Choosing moments to bound the energy of a 2×5 ladder in the extended Hubbard model

The 10 sites have one orbital each, and the 13 bonds are 1–2–3–4–5, 6–7–8–9–10, 1–6, 2–7, 3–8, 4–9 and 5–10. The Hamiltonian is H = −t Σ hᵢⱼ + U Σ nᵢ↑nᵢ↓ + V Σ (nᵢ − 1)(nⱼ − 1), where hᵢⱼ = Σσ (c†ᵢσ cⱼσ + h.c.) hops along a bond. Here t = 1, U = 2 and V = 0.5 on the bonds, so energies are in units of t.

E₀ is the lowest energy of this finite lattice model with 10 electrons. Which of 12 families of constraints raise a lower bound on it most cheaply?

Bounds are rounded outwards (lower ones down, upper ones up), and in the table of candidates, shares between 1.5% and 2% are rounded down. Unless stated otherwise, gaps and percentages come from the printed numbers.

The one-electron levels are ±2.732, ±2, ±1, ±0.732 and 0 (twice), so 10 free electrons leave an open shell, with two in the two orbitals at 0, at a total of −12.93. With the interaction, the best determinant found, which breaks spin symmetry with |n↑ − n↓| up to 0.45, gives E₀ ≤ −9.2408, and a Lanczos vector of spin 0 over 63,504 determinants gives E₀ ≤ −9.6493. Their difference, 0.4085, serves as the correlation energy.

A ground state makes the matrix ⟨A†B⟩ positive semidefinite for A, B in any list of operators, and has ⟨A†(Σnᵢ − 10)⟩ = 0, so the least ⟨H⟩ under these conditions is a lower bound. The first list has 1, cᵢσ, nᵢ, nᵢ↑nᵢ↓, cᵢ↑cᵢ↓, the spins Sᵢ and their adjoints. Averaging over spin rotations, particle–hole conjugation and the four permutations of the sites that preserve H leaves 72 unknown moments, and the bound is −12.9283, which up to rounding is no better than dropping the interaction. No state has the optimal moments found. They make site 3 empty, single and double with probabilities p₀ = 0.000, p₁ = 1.000 and p₂ = 0.000, for which Cauchy–Schwarz limits √(⟨h₂₃⟩² + ⟨h₃₄⟩² + ⟨h₃₈⟩²) to √(8p₁)(√p₀ + √p₂) = 0.00, yet they have √(1.155² + 1.155² + 0.667²) = 1.76.

At site 2 the equations of motion are
  [c₂↑, H] = −c₁↑ − c₃↑ − c₇↑ + 2n₂↓c₂↑ + φc₂↑,
  [n₂↓c₂↑, H] = 2n₂↓c₂↑ + φn₂↓c₂↑ − (n₂↓c₁↑ − S⁻₂c₁↓ + c†₁↓c₂↑c₂↓) − (n₂↓c₃↑ − S⁻₂c₃↓ + c†₃↓c₂↑c₂↓) − (n₂↓c₇↑ − S⁻₂c₇↓ + c†₇↓c₂↑c₂↓),
where φ = 0.5(n₁ − 1) + 0.5(n₃ − 1) + 0.5(n₇ − 1) is the potential of the other sites.
They suggest some of these 12 candidates, each taken together with adjoints, spin-rotated images and i ↔ j:
- Hubbard operators: nᵢ↓cᵢ↑ on the 10 sites
- hops: Σσ c†ᵢσ cⱼσ on the 13 bonds
- triplet pairs: cᵢ↑cⱼ↑ on the 13 bonds
- spin-dressed electrons: Sᶻᵢcⱼ↑ + S⁻ᵢcⱼ↓ on the 13 bonds
- charge-dressed electrons: nᵢcⱼ↑ on the 13 bonds
- pair-dressed holes: c†ⱼ↓cᵢ↑cᵢ↓ on the 13 bonds
- electron triples: cᵢ↑cᵢ↓cⱼ↑ on the 13 bonds
- distant spin dressings: Sᶻᵢcₖ↑ + S⁻ᵢcₖ↓ on the 14 pairs i, k two bonds apart
- distant charge dressings: nᵢcₖ↑ on the 14 pairs i, k two bonds apart
- three-site operators: the spin-½ parts of c†cc, one factor per site, on the 22 connected triples
- three-site density matrices: ρ ⪰ 0 on the 22 connected triples
- stationarity conditions: ⟨[H, A†B]⟩ = 0, true of any eigenstate, for A and B of the form cᵢ↑ or nᵢ↓cᵢ↑

Each round tries every candidate left. The table gives the share of the remaining gap that it closes, and in brackets the moments that it adds. Of those that close at least 2% and a third of the round's largest share, the best per added moment is kept. A row ends when its family is kept. We stop after six rounds. Figures for sets whose bounds aren't printed use unrounded values.

candidate | round 1 | round 2 | round 3 | round 4 | round 5 | round 6
Hubbard operators | 39% (19)
hops | 29% (78) | 23% (78) | 0.3% (78) | 0% (67) | 0% (61) | 0% (61)
triplet pairs | 0% (26) | 0% (26) | 0% (26) | 0% (26) | 0% (20) | 0% (20)
spin-dressed electrons | 0% (70) | 7% (91) | 29% (147) | 41% (200)
charge-dressed electrons | 35% (70) | 67% (91)
pair-dressed holes | 15% (60) | 0.3% (86) | 12% (147) | 10% (200) | 11% (256) | 8% (309)
electron triples | 0% (55) | 5% (50) | 0% (44) | 0% (44) | 0% (44) | 0% (44)
distant spin dressings | 0% (78) | 6% (106) | 29% (178) | 23% (276) | 24% (259)
distant charge dressings | 0% (78) | 59% (106) | 36% (148)
three-site operators | 0% (826) | 1.7% (936) | 31% (1168) | 33% (1414) | 50% (1579) | 52% (1706)
three-site density matrices | 41% (204) | 42% (192) | 12% (164) | 6% (153) | 5% (125) | <0.1% (125)
stationarity conditions | 0% (21) | 0% (21) | 0.3% (16) | 0.3% (16) | 1% (16) | 1% (16)

round | added | moments | largest block | seconds for the kept set | E₀ ≥ | gap/correlation energy
1 | Hubbard operators | 91 | 6 | 0.05 | −11.6636 | 493%
2 | charge-dressed electrons | 182 | 13 | 0.08 | −10.3124 | 162%
3 | distant charge dressings | 330 | 20 | 0.1 | −10.0720 | 103%
4 | spin-dressed electrons | 530 | 27 | 0.5 | −9.9004 | 61%
5 | distant spin dressings | 789 | 34 | 1.3 | −9.8407 | 47%
6 | three-site operators | 2495 | 67 | 14 | −9.7419 | 23%

The distant charge dressings work together with the Hubbard operators: they raise the bound by under 0.001 in round 1, but by 1.198 in round 2. Once the charge-dressed electrons are in, the gain from distant charge dressings falls from 1.198 to 0.2404. Leaving one family out of the final set multiplies its gap by 2.1 (Hubbard operators), 5.6 (charge-dressed electrons), 1.39 (distant charge dressings), 2.3 (spin-dressed electrons), 1.36 (distant spin dressings) and 2.1 (three-site operators).

Here are some uncertified moments of the optima found, beside the symmetry-averaged trial state's. Spin correlations are left out where the energy needn't fix them yet.

moment | round 1 | round 2 | round 6 | trial state
⟨n₁↑n₁↓⟩ | 0.145 | 0.144 | 0.157 | 0.165
⟨n₂↑n₂↓⟩ | 0.185 | 0.152 | 0.171 | 0.175
⟨n₃↑n₃↓⟩ | 0.214 | 0.183 | 0.196 | 0.201
⟨h₁₂⟩ | 1.065 | 1.016 | 1.064 | 1.089
⟨h₁₆⟩ | 1.133 | 1.152 | 1.053 | 1.057
⟨h₂₃⟩ | 1.143 | 1.090 | 1.100 | 1.101
⟨h₂₇⟩ | 0.535 | 0.543 | 0.466 | 0.422
⟨h₃₈⟩ | 0.667 | 0.665 | 0.668 | 0.670
⟨S₁·S₂⟩ | – | – | −0.243 | −0.241
⟨S₁·S₆⟩ | – | – | −0.247 | −0.237
⟨S₂·S₃⟩ | – | – | −0.189 | −0.185
⟨S₂·S₇⟩ | – | – | −0.113 | −0.108
⟨S₃·S₈⟩ | – | – | −0.071 | −0.072

With the multipliers checked in interval arithmetic, the families kept give −9.7419 ≤ E₀ ≤ −9.6493. For other values of V, here is the bracket with the first list and Hubbard operators, and the share of it that one more family closes.

V | 0 | 0.25 | 1 | 2
E₀ ≤ | −8.960 | −9.283 | −10.985 | −19.779
E₀ ≥ | −9.688 | −10.597 | −14.844 | −24.368
hops | 0% | 17% | 23% | 32%
triplet pairs | 0% | 0% | 0% | 0%
spin-dressed electrons | 56% | 21% | 1% | 2%
charge-dressed electrons | 6% | 51% | 73% | 78%
pair-dressed holes | 3% | 1% | 0.5% | 2%
electron triples | 0% | 3% | 4% | 1%
distant spin dressings | 43% | 17% | 4% | 5%
distant charge dressings | 11% | 45% | 72% | 83%
three-site operators | 12% | 5% | 4% | 32%
three-site density matrices | 9% | 37% | 34% | 55%
stationarity conditions | 0% | 0% | 0% | 0%